Casimir inequalities for a spin-½ Heisenberg strip with three sites, one square and four hexagons per cell

Each cell n ∈ ℤ has spins aₙ, bₙ and cₙ of length ½ (ħ = 1), and

H = Σₙ [aₙ·bₙ + aₙ·cₙ + cₙ·aₙ₊₂ + bₙ·bₙ₊₁ + cₙ·cₙ₊₁].

Bound the ground-state energy per cell, e, in exact rationals by adding angular momenta.

Bounds and percentage ranges are rounded outwards (lower ends down, upper ends up), but a fraction's decimal after ≈ is rounded to the nearest. The gap and percentages come from the printed bounds.

Averaged over n, let x = ⟨aₙ·bₙ⟩, y = ⟨aₙ·cₙ + cₙ·aₙ₊₂⟩/2, z = ⟨bₙ·bₙ₊₁⟩ and u = ⟨cₙ·cₙ₊₁⟩, so that e = x + 2y + z + u. A block here is two groups of spins, with one coupling inside each and one between them. The pairs in a group of total length A add up to [A(A + 1) − Σs(s + 1)]/2, and groups of lengths A ≥ B have a scalar product in [−B(A + 1), AB]. A block's lowest level, averaged over its images under the lattice's symmetries, is a linear inequality on the means, and a linear program combines these.

Single bonds give x ≥ −3/4, y ≥ −3/4, z ≥ −3/4 and u ≥ −3/4, so e ≥ −3/4 − 3/2 − 3/4 − 3/4 = −15/4 = −3.75.

Blocks of three spins:
- a₁·(b₁ + c₁) ≥ −½×(1 + 1), so x + y ≥ −1 (the last optimum had −3/2).
- c₁·(a₁ + a₃) ≥ −½×(1 + 1), so y ≥ −1/2 (was −3/4).
- b₂·(b₁ + b₃) ≥ −½×(1 + 1), so z ≥ −1/2 (was −3/4).
- c₂·(c₁ + c₃) ≥ −½×(1 + 1), so u ≥ −1/2 (was −3/4).
Then e = (x + y) + y + z + u ≥ −1 − 1/2 − 1/2 − 1/2 = −5/2 = −2.5. An optimal point is x = −1/2, y = −1/2, z = −1/2, u = −1/2.

Blocks of four spins:
- a₃·(c₁ + b₃ + c₃) ≥ −½×(3/2 + 1), so x + 2y ≥ −5/4 (was −3/2).
- b₂·(b₁ + a₂ + b₃) ≥ −½×(3/2 + 1), so x + 2z ≥ −5/4 (was −3/2).
- c₁·(a₁ + c₂ + a₃) ≥ −½×(3/2 + 1), so 2y + u ≥ −5/4 (was −3/2).
- c₂·(c₁ + a₂ + c₃) ≥ −½×(3/2 + 1), so y + 2u ≥ −5/4 (was −3/2).
Then e = (1/2)(x + 2y) + (1/2)(x + 2z) + (1/3)(2y + u) + (1/3)(y + 2u) ≥ −5/8 − 5/8 − 5/12 − 5/12 = −25/12 ≈ −2.0833. An optimal point is x = −5/12, y = −5/12, z = −5/12, u = −5/12.

Blocks of five spins:
- c₂·(c₁ + a₂ + c₃ + a₄) ≥ −½×(2 + 1), so y + u ≥ −3/4 (was −5/6).
Then e = (1/2)(x + 2y) + (1/2)(x + 2z) + (y + u) ≥ −5/8 − 5/8 − 3/4 = −2. An optimal point is x = −3/4, y = −1/4, z = −1/4, u = −1/2. Such blocks of six gain nothing in x, y, z and u alone.

All two-group blocks of up to six among nine consecutive spins (ordered a₁, b₁, c₁, a₂, …), with 18 unknowns, stay at −2.

From above, take products of blocks in which two groups at full length are coupled to their least total spin. The projection theorem gives the moments, and a bond between blocks has their product. Periods of 1, 2 and 3 cells were searched.
- Single spins, repeated every two cells: point a₁, b₂, c₂ up and b₁, c₁, a₂ down. Then x = −1/4, y = −1/4, z = −1/4 and u = −1/4, so e ≤ −5/4 = −1.25.
- Pairs: nothing lower was found.
- Up to five spins, repeated every two cells: couple b₁ + a₂ (spin 1) with b₂ to total spin ½, pointing down, so that, for example, ⟨b₁·b₂⟩ = −1/2, ⟨bᶻ₁⟩ = −1/3 and ⟨bᶻ₂⟩ = 1/6; point a₁, c₂ up and c₁ down. Then x = (−1/6 − 1/2)/2 = −1/3, y = (−2×1/4 − 2×1/6)/4 = −5/24, z = (−1/2 − 1/18)/2 = −5/18 and u = −1/4, so e ≤ −23/18 ≈ −1.2778.

Numerically, weighted clusters of 13 spins certify e ≥ −1.863 (1 s for the best cluster tried), and a matrix-product state of bond dimension 32 certifies e ≤ −1.776 (2 s). The gap between the rational bounds −2 and −23/18 is 0.722, about 41% of |e| ≈ 1.776. By the numerical bounds, the rational lower bound's own error is 18 to 32% of that gap.

The matrix-product state has x = −0.3981, y = −0.3485, z = −0.3561 and u = −0.3255 (uncertified). Its excess over −2, which includes its own error, is the sum of each inequality's slack times its multiplier:

inequality | slack | multiplier | product
x + 2y ≥ −5/4 | 0.1549 | 1/2 | 0.0775
x + 2z ≥ −5/4 | 0.1397 | 1/2 | 0.0699
y + u ≥ −3/4 | 0.0760 | 1 | 0.0760

These products, from the rounded means, add up to 0.2234.

With coupling J on the u bonds, e = x + 2y + z + Ju. The inequalities above give:

J | optimal x, y, z, u | e ≥
0 to 1 | −1/4, −1/2, −1/2, −1/4 | −7/4 − (1/4)J
1 to 4 | −3/4, −1/4, −1/4, −1/2 | −3/2 − (1/2)J